What does it cost to align the spins of Cu¹⁴⁺?

Cu¹⁴⁺ (phosphorus-like copper) has 15 electrons and a fixed nucleus, with H = Σᵢ(−½∇ᵢ² − 29/rᵢ) + W (continuum, nonrelativistic, atomic units), where W sums 1/rᵢⱼ over 105 pairs. Bound the lowest energy E(S) at total spin S = 1/2, 3/2, 5/2, 7/2, 9/2, 11/2, 13/2 and 15/2, and compare it with the ground state's, E₀.

Bounds, including those on the percentage cost of full polarization, are rounded outwards (lower ones down, upper ones up). Gaps and percentages come from the printed numbers.

The Hartree–Fock determinant [Ne] 3s² 3p³ ⁴S° gives E₀ ≤ −1547.3. A multiplet of spin S or more has a component with 15/2 + S electrons up and 15/2 − S down, which fill levels separately. Without W, shell n holds n² of each at −420.5/n²:

S | up, by shell | down, by shell | Σ 1/(2n²) | E(S) ≥
1/2 | 1 + 4 + 3 | 1 + 4 + 2 | 41/18 | −1915.7
3/2 | 1 + 4 + 4 | 1 + 4 + 1 | 41/18 | −1915.7
5/2 | 1 + 4 + 5 | 1 + 4 | 41/18 | −1915.7
7/2 | 1 + 4 + 6 | 1 + 3 | 53/24 | −1857.3
9/2 | 1 + 4 + 7 | 1 + 2 | 77/36 | −1798.9
11/2 | 1 + 4 + 8 | 1 + 1 | 149/72 | −1740.5
13/2 | 1 + 4 + 9 | 1 | 2 | −1682.0
15/2 | 1 + 4 + 9 + 1 | 0 | 49/32 | −1287.8

This already excludes S = 15/2 for the ground state. Smearing the 15 electrons to Gaussians of width s lowers their repulsion, and their difference from a screening charge (charges q shaped like exp(−r²/a²)) has a positive Coulomb energy. Dropping that square gives Onsager's inequality W ≥ Σᵢu(rᵢ) − D, with u(r) = maxₛ[Σq erf(r/√(a² + s²))/r − 1/(√(2π)s)] and D = ΣΣqq′/√(π(a² + a′²)). That leaves independent electrons, whose lowest levels we add up. In −½∇² − 29/r + u with no condition on the spin, (q, a) = (1.9, 0.055), (6.7, 0.17), (6.3, 0.52) gives D ≤ 355.27 and, per electron, the lower bounds 1s² −348.79, 2s² −58.84, 2p⁶ −54.67, 3s² −19.67, 3p³ −18.26, so E₀ ≥ −1237.40 − 355.27 ≥ −1592.7.

Refitting the screening for each S, and taking a determinant of that spin, brackets each excitation energy:

S | determinant | E(S) ≤ | E(S) ≥ | E(S) − E₀
1/2 | [Ne] 3s² 3p³ | −1547.0 | −1592.7 | 0 to 45.7
3/2 | [Ne] 3s² 3p³ | −1547.3 | −1592.7 | 0 to 45.4
5/2 | [Ne] 3s 3p³ 3d | −1544.1 | −1588.9 | 0 to 48.6
7/2 | 1s² 2s² 2p⁵ 3s 3p³ 3d² | −1507.8 | −1549.8 | 0 to 84.9
9/2 | 1s² 2s² 2p⁴ 3s 3p³ 3d³ | −1470.3 | −1509.2 | 38.1 to 122.4
11/2 | 1s² 2s² 2p³ 3s 3p³ 3d⁴ | −1431.7 | −1467.3 | 80.0 to 161.0
13/2 | 1s² 2s 2p³ 3s 3p³ 3d⁵ | −1389.0 | −1421.0 | 126.3 to 203.7
15/2 | 1s 2s 2p³ 3s 3p³ 3d⁵ 4s | −1043.1 | −1065.1 | 482.2 to 549.6

Here are the certificates for four of these rows. For S = 7/2, (q, a) = (1.9, 0.055), (5.9, 0.17), (7.1, 0.5) and D ≤ 338.66 (the unrounded sum of self-energies near 26.2, 81.7, 40.2 and cross terms near 70.8, 30.3, 89.5). For S = 9/2, (q, a) = (1.9, 0.056), (5.2, 0.17), (7.9, 0.5) and D ≤ 322.70 (the unrounded sum of self-energies near 25.7, 63.5, 49.8 and cross terms near 62.3, 33.7, 87.8). For S = 13/2, (q, a) = (1.9, 0.057), (3.9, 0.18), (9.1, 0.49) and D ≤ 286.95 (the unrounded sum of self-energies near 25.3, 33.7, 67.4 and cross terms near 44.3, 39.5, 76.7). For S = 15/2, (q, a) = (1, 0.071), (3, 0.16), (7.6, 0.4), (3.3, 0.78) and D ≤ 242.47 (the unrounded sum of self-energies near 5.62, 22.4, 57.6, 5.57 and cross terms near 19.3, 21.1, 4.75, 59.7, 14.0, 32.3). Lower bounds on the filled levels:

subshell | S = 7/2 | S = 9/2 | S = 13/2 | S = 15/2
1s | 1↑ 1↓ −351.42 | 1↑ 1↓ −354.18 | 1↑ 1↓ −360.49 | 1↑ −371.38
2s | 1↑ 1↓ −60.00 | 1↑ 1↓ −61.20 | 1↑ −64.06 | 1↑ −67.61
2p | 3↑ 2↓ −56.08 | 3↑ 1↓ −57.52 | 3↑ −60.94 | 3↑ −65.24
3s | 1↑ −19.88 | 1↑ −20.08 | 1↑ −20.81 | 1↑ −21.96
3p | 3↑ −18.51 | 3↑ −18.73 | 3↑ −19.55 | 3↑ −20.83
3d | 2↑ −16.20 | 3↑ −16.46 | 5↑ −17.34 | 5↑ −18.61
4s | empty | empty | empty | 1↑ −10.33

So E(7/2) ≥ −1211.05 − 338.66 ≥ −1549.8, E(9/2) ≥ −1186.49 − 322.70 ≥ −1509.2, E(13/2) ≥ −1134.02 − 286.95 ≥ −1421.0 and E(15/2) ≥ −822.54 − 242.47 ≥ −1065.1. As −1509.2 > −1547.3, every ground state of Cu¹⁴⁺ has S ≤ 7/2. S = 7/2 is not excluded: its determinant is 39.5 above the best one, but its gap is 42.0. Between neighbouring rows the bounds prove E(9/2) < E(11/2), E(11/2) < E(13/2) and E(13/2) < E(15/2).

Each gap, split by evaluating the steps in the determinant, against its exchange energy X (uncertified):

S | gap | smearing loss | dropped square | the rest | X | gap/X
1/2 | 45.7 | 20.8 | 24.2 | 0.7 | 51.9 | 0.88
3/2 | 45.4 | 20.7 | 24.1 | 0.6 | 52.2 | 0.87
5/2 | 44.8 | 20.3 | 23.9 | 0.6 | 52.9 | 0.85
7/2 | 42.0 | 19.0 | 22.4 | 0.6 | 51.2 | 0.82
9/2 | 38.9 | 17.6 | 20.9 | 0.4 | 49.9 | 0.78
11/2 | 35.6 | 16.1 | 19.0 | 0.5 | 49.2 | 0.72
13/2 | 32.0 | 14.3 | 17.3 | 0.4 | 49.6 | 0.65
15/2 | 22.0 | 8.3 | 13.4 | 0.3 | 42.8 | 0.51

From S = 1/2 to 15/2 the antiparallel pairs, which no Fermi hole keeps apart, go from 56 to 0, and the smearing loss from 40% to 19% of X. Full polarization costs between 31.1% and 34.6% of the total binding energy.